Bounds on the spin states of ions of spin 1/2 and 1 joined by a ligand at 80°

The cluster has five orbitals and seven electrons, with model parameters in eV:
- ion A: orbital d₁ at ε = −3; U = 8
- ligand L: orbitals x and y at ε = −6; U = 4, J = 1.2
- ion B: orbitals d₁ and d₂ at ε = −9; U = 8, J = 1
Each atom has Σ εᵢnᵢ + U Σ nᵢ↑nᵢ↓, plus Kanamori's (U − 5J/2)nᵢnⱼ − 2J Sᵢ·Sⱼ + J(c†ᵢ↑c†ᵢ↓cⱼ↓cⱼ↑ + h.c.) for each pair of its orbitals. The hopping −t Σσ (c†ᵢσ cⱼσ + h.c.) has t = 0.96 for A(d₁)–L(x); t = −0.96 for B(d₁)–L(x); t = 1.15 for A(d₁)–L(y) and B(d₁)–L(y); t = 0.1 for A(d₁)–B(d₁).

E(S) is this finite model's lowest energy with total spin S, measured from −28 eV, the rounded minimum without hopping. Which spin is lowest, and how much of the Hilbert space does a proof need?

Bounds are rounded outwards (lower ones down, upper ones up, after a tiny safety margin that can shift even round values). Differences and percentages come from the printed numbers.

Write n(s) for an atom with n electrons and spin s. The atomic multiplets used below are
- A: 0(0) at 0; 1(1/2) at −3; 2(0) at 2
- L: 2(1) at −11.6; 2(0) at −9.2 and −6.8; 3(1/2) at −12; 4(0) at −12
- B: 1(1/2) at −9; 2(1) at −13; 2(0) at −11; 3(1/2) at −8

Sort the states of spin S into classes by the multiplet on each atom. If a state's parts have lengths xₖ, then ⟨H⟩ ≥ Σ fₖxₖ² − 2Σ τₖₗxₖxₗ, where fₖ is class k's atomic energy and τₖₗ, for l < k, is the norm of the hopping between two classes. So this comparison matrix's lowest eigenvalue bounds E(S) from below. H also conserves the parity of the electron count in each of {A(d₁), L(x), L(y), B(d₁)} and B(d₂), so each parity sector can have its own matrix, and E(S) is at least the least of their bounds. Numerically a lowest state lies in (even, odd) for S = 1/2 and 3/2. There the matrix has 10 classes for S = 1/2 and four classes for S = 3/2.

class | A L B | f | τ to earlier rows, S = 1/2 | τ to earlier rows, S = 3/2 | x² at the bound, S = 3/2 | true weight
1 | 1(1/2) 4(0) 2(1) | 0 | – | – | 0.860 | 0.864
2 | 1(1/2) 4(0) 2(0) | 2 | – | no such state | – | –
3 | 1(1/2) 3(1/2) 3(1/2) | 5 | 1.50 to 1, 1.50 to 2 | 1.50 to 1 | 0.068 | 0.066
4 | 2(0) 3(1/2) 2(1) | 5 | 1.50 to 1, 0.100 to 3 | 1.50 to 1, 0.100 to 3 | 0.067 | 0.066
5 | 2(0) 3(1/2) 2(0) | 7 | 1.50 to 2, 0.100 to 3 | no such state | – | –
6 | 0(0) 4(0) 3(1/2) | 8 | 0.122 to 1, 0.0707 to 2, 2.12 to 3 | no such state | – | –
7 | 2(0) 4(0) 1(1/2) | 9 | 0.122 to 1, 0.0707 to 2, 1.83 to 4, 1.06 to 5 | no such state | – | –
8 | 2(0) 2(1) 3(1/2) | 10.4 | 1.50 to 3, 0.749 to 4, 1.30 to 5 | 1.50 to 3, 1.50 to 4 | 0.005 | 0.004
9 | 2(0) 2(0) 3(1/2) | 12.8 | 1.50 to 3, 1.30 to 4, 0.749 to 5 | no such state | – | –
10 | 2(0) 2(0) 3(1/2) | 15.2 | 1.50 to 3, 1.30 to 4, 0.749 to 5 | no such state | – | –

With their entries unrounded, the matrices' lowest eigenvalues are at least −1.1052 and −0.8404. Next, keep all states below a cut in f. Alone they give an upper bound. Keeping their coupling to the rest, whose own block is replaced by floors from its comparison matrix, gives a lower bound. For S = 3/2 the cuts keep 1, 1, 7, 7 and 10 of 10 states. The last row is a verified diagonalization, and the others took 0.1 s in all.

method | E(1/2) | E(3/2)
classes by charge alone | ≥ −1.4313 | ≥ −0.8503
classes by multiplet | ≥ −1.2555 | ≥ −0.8503
classes by multiplet and parity | ≥ −1.1052 | ≥ −0.8404
cut at 1 eV | [−1.106, 0.001] | [−0.841, 0.001]
cut at 3 eV | [−1.106, 0.001] | [−0.841, 0.001]
cut at 6 eV | [−0.8238, −0.7759] | [−0.8277, −0.7792]
cut at 10 eV | [−0.8198, −0.7764] | [−0.8277, −0.7792]
cut at 16 eV | [−0.8198, −0.8197] | [−0.8277, −0.8276]
all states | [−0.81974, −0.81973] | [−0.82768, −0.82767]

For S = 3/2 the multiplet bound in the sector shown misses the last row's upper end by 0.01273 eV, or 1.5% of |E(3/2)|, which measures the gain from hopping. Making the true state's couplings between classes all negative changes nothing, so the slack comes from its parts not attaining the norms and floors. The ground state is a quartet, and the doublet is 7.93 to 7.95 meV higher. Given its upper bound, the rows down to the cut at 6 eV already exclude the other spin shown. Comparing the bounds by multiplet and parity with each other would wrongly favour S = 1/2.

With every hopping scaled, the bound by multiplet and parity and a numerical eigenvector give these brackets.

factor | E(1/2) | E(3/2) | width/|E(3/2)|
0.25 | [−0.0579, −0.0558] | [−0.05606, −0.05582] | 0.43%
0.5 | [−0.243, −0.219] | [−0.2215, −0.2196] | 0.87%
1.5 | [−2.664, −1.692] | [−1.751, −1.716] | 2.0%
2 | [−4.656, −2.745] | [−2.852, −2.789] | 2.3%